Fermions at fillings 1/6, 1/3 and 4/9 of the n = 3 Landau level, with dipolar repulsion

Spin-polarized fermions on the infinite plane are confined to the n = 3 Landau level, with ν particles per flux quantum. Lengths are in magnetic lengths. Parallel dipoles stand side by side in a frozen Gaussian transverse state with oscillator length 0.2. The net contact term is tuned to zero, and the rest falls as 1/r³. The pair potential is v(r) = (4/√π) ∫₀^∞ s² exp(−s²r²) ds/(1 + 0.08s²)^(3/2). The level's form factor is F = 1 − (3/2)x + (3/8)x² − (1/48)x³, with x = k². We bound ε, the least interaction energy per particle less the uniform mean field, in this projected model.

Bounds are rounded outwards: lower ones and their terms down, and upper ones (the trial states' energies) up. Gaps and percentages come from the printed numbers.

The guiding centres Rⱼ have a structure factor s = ⟨|Σⱼ exp(ik·Rⱼ)|²⟩/N ≥ 0, averaged over angles and without the mean density's peak. Write x = k² and [f] = ∫s f exp(−x/2) dx. A particle has on average aₘ = 2ν − 2(−1)ᵐ + [Lₘ] ≥ 0 partners of relative angular momentum m, with Laguerre's Lₘ(x). The statistics make aₘ = 0 for even m. With U = (1 − (3/2)x + (3/8)x² − (1/48)x³)² v̂/(4π), ε = ε₀ + [U]/2, where ε₀ = −½∫U exp(−x/2) dx = −1.01464, rounded down. Since s ≥ 0, any W ≤ U has [W] ≤ [U]. A certificate is a W whose moment the constraints bound from below. Interval arithmetic proves each inequality for all x > 0.

Those are the pair constraints. For three-fermion operators O, ⟨O†O + OO†⟩ ≥ 0 gives matrix conditions on the same unknowns. T2 is for a pair with odd m and a hole with angular momentum j about it, up to some m + j. Its diagonal is aₘ/4 + [ψ] ≥ 1, where ψ = 2(i!/(i + l)!) xˡ Lᵢ⁽ˡ⁾(x)² exp(−x/2), i = min(m, j) and l = |m − j|. T1 is for three particles, up to some total angular momentum, and starts with 3a₁ + a₃ ≥ 16 − 16/(3ν).

ν = 1/6.
W = 0.371L₀ + 0.187L₂ + 0.029L₃ + 0.188L₄ + 0.071L₅ + 0.292L₆ + 0.047L₇ = 1.185 − 3.649x + 7.479x²/2 − 8.976x³/6 + 6.568x⁴/24 − 2.81x⁵/120 + 0.621x⁶/720 − 0.047x⁷/5040 ≤ U

x | 0.5 | 0.9 | 2 | 4 | 7 | 9.7 | 15
U | 0.1953 | 0.0060 | 0.6323 | 0.1387 | 3.249 | 7.296 | 46.92
W | 0.1248 | 0.0055 | 0.5603 | 0.1370 | 3.052 | 7.254 | 42.26

So [W] = 1.782 − 2.37ν + 0.029a₃ + 0.071a₅ + 0.047a₇, and ε ≥ −1.01464 + 0.69350 = −0.32114.

ν = 1/3.
W = 0.297L₀ + 0.182L₂ + 0.152L₄ + 0.035L₅ + 0.269L₆ + 0.034L₇ = 0.969 − 2.999x + 6.193x²/2 − 7.528x³/6 + 5.552x⁴/24 − 2.363x⁵/120 + 0.507x⁶/720 − 0.034x⁷/5040 ≤ U

x | 0.5 | 0.9 | 2 | 5.2 | 7 | 11.2 | 15
U | 0.1953 | 0.0060 | 0.6323 | 0.1981 | 3.249 | 3.655 | 46.92
W | 0.1006 | 0.0039 | 0.4351 | 0.1892 | 3.116 | 3.586 | 44.36

So [W] = 1.662 − 1.938ν + 0.035a₅ + 0.034a₇, and ε ≥ −1.01464 + 0.50800 = −0.50664.

ν = 4/9. Use T2 for m = 5 and j = 1, with ψ = (1/60)x⁴(5 − x)² exp(−x/2). The optimum with pair constraints alone violates it, with a₅/4 + [ψ] = 0.560.
W = 0.255L₀ + 0.161L₂ + 0.135L₄ + 0.0125L₅ + 0.255L₆ + 0.029L₇ + 0.05ψ = 0.8475 − 2.6575x + 5.53x²/2 − 6.78x³/6 + 5.0375x⁴/24 − 2.1515x⁵/120 + 0.458x⁶/720 − 0.029x⁷/5040 + 0.05ψ ≤ U

x | 0.5 | 0.9 | 2 | 5.2 | 7 | 11.5 | 15
U | 0.1953 | 0.0060 | 0.6323 | 0.1981 | 3.249 | 2.567 | 46.92
W | 0.0821 | 0.0050 | 0.4212 | 0.1940 | 3.105 | 2.531 | 45.29

So [W] = 1.579 − 1.695ν + 0.029a₇ + 0.05(a₅/4 + [ψ] − 1), and ε ≥ −1.01464 + 0.41283 = −0.60181.

Upper bounds come from Hartree–Fock states. Uniform occupation gives νε₀, and each density wave adds its direct energy less its exchange. Each crystal starts as named and is iterated towards self-consistency, which changes its pattern where marked. Two crystals that converged poorly are left out.

State | ν = 1/6 | ν = 1/3 | ν = 4/9
uniform occupation | −0.1691 | −0.3382 | −0.4509
stripes | −0.2403 (period 6.7) | −0.4242 (period 7.1) | −0.5316 (period 7.4)
triangular Wigner crystal | −0.2399 | −0.3480 (relaxed to another pattern) | −0.4748
triangular crystal of 2-particle bubbles | −0.2606 | −0.3951 | –
triangular crystal of 3-particle bubbles | −0.2207 | −0.4353 | −0.5109
triangular crystal of 4-particle bubbles | – | −0.4299 | −0.5260
triangular crystal of 5-particle bubbles | – | −0.4040 | −0.5216

Optimized lower bounds follow, first from the pair constraints up to a given m, and last with one group of them left out.

Constraints | ν = 1/6 | ν = 1/3 | ν = 4/9 | Time
s ≥ 0 alone | −1.0147 | −1.0147 | −1.0147 | –
m ≤ 1 | −1.0147 | −1.0147 | −1.0147 | 0.04 s
m ≤ 3 | −1.0147 | −1.0147 | −1.0147 | 0.04 s
m ≤ 5 | −1.0147 | −1.0147 | −1.0147 | 0.04 s
m ≤ 7 | −0.3179 | −0.5034 | −0.6098 | 0.05 s
m ≤ 11 | −0.2890 | −0.4978 | −0.6093 | 0.1 s
m ≤ 15 | −0.2886 | −0.4974 | −0.6089 | 0.09 s
m ≤ 19 | −0.2884 | −0.4974 | −0.6088 | 0.1 s
pairs and T1 to 15 | −0.2884 | −0.4974 | −0.5724 | 0.2 s
pairs and T2 to 4 | −0.2884 | −0.4940 | −0.6088 | 0.1 s
pairs and T2 to 10 | −0.2880 | −0.4806 | −0.5728 | 0.3 s
pairs and T1 to 15 and T2 to 16 | −0.2866 | −0.4771 | −0.5665 | 1.2 s
m ≤ 19 without the statistics' zeros | −0.2885 | −0.4981 | −0.6090 | –
m ≤ 19 without aₘ ≥ 0 | −0.4196 | −0.5386 | −0.6180 | –

With gaps relative to the best trial state's gain over uniform occupation:
At ν = 1/6, −0.2866 ≤ ε ≤ −0.2606 (28%); T1 and T2 close 6.5% of the gap that pairs leave.
At ν = 1/3, −0.4771 ≤ ε ≤ −0.4353 (43%); T1 and T2 close 33% of the gap that pairs leave.
At ν = 4/9, −0.5665 ≤ ε ≤ −0.5316 (43%); T1 and T2 close 55% of the gap that pairs leave.

The first amplitudes at the relaxations' optima are uncertified, and 0 means under 0.0005.

m | 1 | 3 | 5 | 7
pseudopotential Vₘ | 0.0949 | 0.101 | 0.127 | 0.0884
ν = 1/6: aₘ with pair constraints | 0.07 | 0 | 0 | 0
with T1 and T2 | 0.23 | 0 | 0 | 0
in the best trial state | 1.00 | 0 | 0.005 | 0.03
ν = 1/3: aₘ with pair constraints | 1.87 | 0 | 0 | 0
with T1 and T2 | 1.41 | 0.88 | 0.02 | 0
in the best trial state | 1.51 | 0.60 | 0.45 | 0.94
ν = 4/9: aₘ with pair constraints | 1.91 | 1.64 | 0 | 0
with T1 and T2 | 1.79 | 1.38 | 0.87 | 0.44
in the best trial state | 2.06 | 1.22 | 1.06 | 1.28